Cutting a 12-site piece of the triangular lattice into fragments: lower bounds in the Hubbard model

The sites, with one orbital each, lie on a triangular grid:

 1   2       3   4
   5   6   7       8
         9  10  11
          12

The 17 nearest-neighbour bonds are 1–2, 3–4, 5–6–7, 9–10–11, 1–5, 2–5, 2–6, 3–7, 4–8, 6–9, 7–9, 7–10, 8–11, 9–12 and 10–12. The Hamiltonian is H = −t Σ hᵢⱼ + U Σ nᵢ↑nᵢ↓, where hᵢⱼ = Σσ (c†ᵢσ cⱼσ + h.c.) hops along a bond. Here t = 1 and U = 8, so energies are in units of t.

We bound E₀, the lowest energy of this finite lattice model with 13 electrons, using interacting pieces of at most five sites.

Bounds are rounded outwards (lower ones down, upper ones up). Gaps and percentages come from the printed numbers.

From above, the best determinant found, with Sᶻ = 3/2, gives 2.908 and a Lanczos vector of spin 1/2 over 731,808 determinants gives E₀ ≤ 1.396, with a hopping energy of −9.80. For a lower bound, put xᵢ = nᵢ − 1 and qᵢ = xᵢ²/2. Since Σxᵢ = 1, the on-site terms equal 8Σqᵢ + 4, and any multiple μ(Σxᵢ − 1) can be subtracted. If H is cut into pieces, E₀ is at least the sum of their lowest eigenvalues, each taken over all electron numbers N and spins S (Anderson's bound).

Start with the bonds. Each term is shared equally among those of the 17 pieces that contain it. Here μ = 3.6, which leaves a constant of 7.6. Like pieces share a row.

piece | how many | N, S | energy ≥
−h₁₂ + 4q₁ + (8/3)q₂ − 1.8x₁ − 1.2x₂ | 2 | 2, 0 | −0.953
−h₂₅ + (8/3)(q₂ + q₅) − 1.2(x₂ + x₅) | 1 | 2, 0 | −1.071
−h₂₆ + (8/3)q₂ + 2q₆ − 1.2x₂ − 0.9x₆ | 2 | 2, 0 | −1.156
−h₃₄ + 4(q₃ + q₄) − 1.8(x₃ + x₄) | 3 | 2, 0 | −0.829
−h₃₇ + 4q₃ + 2q₇ − 1.8x₃ − 0.9x₇ | 4 | 2, 0 | −1.042
−h₆₇ + 2(q₆ + q₇) − 0.9(x₆ + x₇) | 5 | 2, 0 | −1.237

So E₀ ≥ 7.6 − 2×0.953 − 1.071 − 2×1.156 − 3×0.829 − 4×1.042 − 5×1.237 = −10.529. The pieces' ground states disagree: ⟨q₃⟩ is 0.073 in {3, 4} but 0.111 in {3, 7} (the symmetry-averaged trial state has 0.062). Moving a little of a term to the piece where it contributes the higher energy raises the sum.

The next table tunes the shares, then adds a free-electron piece that spans the whole graph (its minimum is −Σ|one-electron levels|), and then lets overlapping pieces trade terms Sᵢ·Sⱼ, xᵢxⱼ and longer hops that cancel in the sum. Each entry has its own tuned μ. A piece that lies inside a larger one is dropped.

pieces | how many | sites in each | equal | tuned | free piece | trades | gap/hopping energy | seconds
bonds | 17 | 2 | −10.47 | −10.30 | −5.03 | −5.03 | 66% | 1.7
stars (a site and its neighbours) | 9 | 3–5 | −0.67 | 0.11 | 0.11 | 0.21 | 12% | 4.4
connected triples | 26 | 3 | −3.68 | −1.29 | −1.26 | −1.18 | 26% | 5.0
connected sets of four | 42 | 4 | −3.73 | −0.02 | −0.02 | 0.12 | 13% | 40

For the stars, the three steps remove 38%, 0% and 5% of the equal shares' gap.

Here is a whole certificate on the stars, with the shares from the column “tuned” rounded. Here μ = 2.2, which leaves a constant of 6.2. A piece's slack is its mean in the trial state less its bound.

piece | copies | N, S | energy ≥ | slack
−(h₁₂ + h₁₅) − 1.05h₂₅ − 0.8(h₂₆ + h₅₆) + 8q₁ + 7.2(q₂ + q₅) + 2.9q₆ − 2.2x₁ − 1.95(x₂ + x₅) − 1.15x₆ | 1 | 5, 1/2 | −1.391 | 0.142
0.05h₂₅ − 0.2(h₂₆ + h₅₆ + h₆₇) − 0.25h₆₉ − 0.1h₇₉ + 0.8(q₂ + q₅) + 2.05q₆ + 0.25q₇ + 0.65q₉ − 0.25(x₂ + x₅) − 0.45x₆ − 0.05x₇ − 0.15x₉ | 1 | 5, 1/2 | −0.363 | 0.128
−0.5h₃₄ − 0.55h₃₇ + 5.05q₃ + 1.6q₄ + 1.45q₇ − 1.25x₃ − 0.45x₄ − 0.6x₇ | 1 | 4, 0 | −0.495 | 0.136
−0.5h₃₄ − 0.55h₄₈ + 1.5q₃ + 4.85q₄ + 1.8q₈ − 0.55x₃ − 1.2x₄ − 0.65x₈ | 1 | 4, 0 | −0.501 | 0.127
−0.45h₃₇ − 0.4h₆₇ − 0.15h₆₉ − 0.25h₇₉ − 0.3h₇,₁₀ − 0.05h₉,₁₀ + 1.45q₃ + 1.1q₆ + 3.65q₇ + 0.8q₉ + 0.65q₁₀ − 0.4x₃ − 0.25(x₆ + x₉) − 1.05x₇ − 0.15x₁₀ | 1 | 5, 1/2 | −0.617 | 0.198
−0.45(h₄₈ + h₈,₁₁) + 1.55q₄ + 4.3q₈ + 1.25q₁₁ − 0.55x₄ − x₈ − 0.45x₁₁ | 1 | 3, 1/2 | −0.412 | 0.111
−0.4h₆₇ − 0.6(h₆₉ + h₇₉) − 0.45h₇,₁₀ − 0.65h₉,₁₀ − 0.7h₉,₁₂ − 0.55h₁₀,₁₂ + 1.95q₆ + 2.2q₇ + 5.25q₉ + 2.45q₁₀ + 5q₁₂ − 0.35x₆ − 0.4x₇ − 1.4x₉ − 0.5x₁₀ − 1.3x₁₂ | 1 | 6, 0 | −1.217 | 0.235
−0.05h₇₉ − 0.25h₇,₁₀ − 0.3(h₉,₁₀ + h₉,₁₂) − 0.35h₁₀,₁₁ − 0.45h₁₀,₁₂ + 0.45q₇ + 1.3q₉ + 3.15q₁₀ + 1.15q₁₁ + 3q₁₂ − 0.1x₇ − 0.4x₉ − 0.85x₁₀ − 0.3x₁₁ − 0.9x₁₂ | 1 | 5, 1/2 | −0.578 | 0.120
−0.55h₈,₁₁ − 0.65h₁₀,₁₁ + 1.9q₈ + 1.75q₁₀ + 5.6q₁₁ − 0.55x₈ − 0.7x₁₀ − 1.45x₁₁ | 1 | 3, 1/2 | −0.575 | 0.148

So E₀ ≥ 6.2 − 1.391 − 0.363 − 0.495 − 0.501 − 0.617 − 0.412 − 1.217 − 0.578 − 0.575 = 0.051. The slacks add up to 1.345, which is this certificate's gap, and 17% of that lies in the piece on {6, 7, 9, 10, 12}. The best entry in the table of all the cuts gives 0.21 ≤ E₀ ≤ 1.396.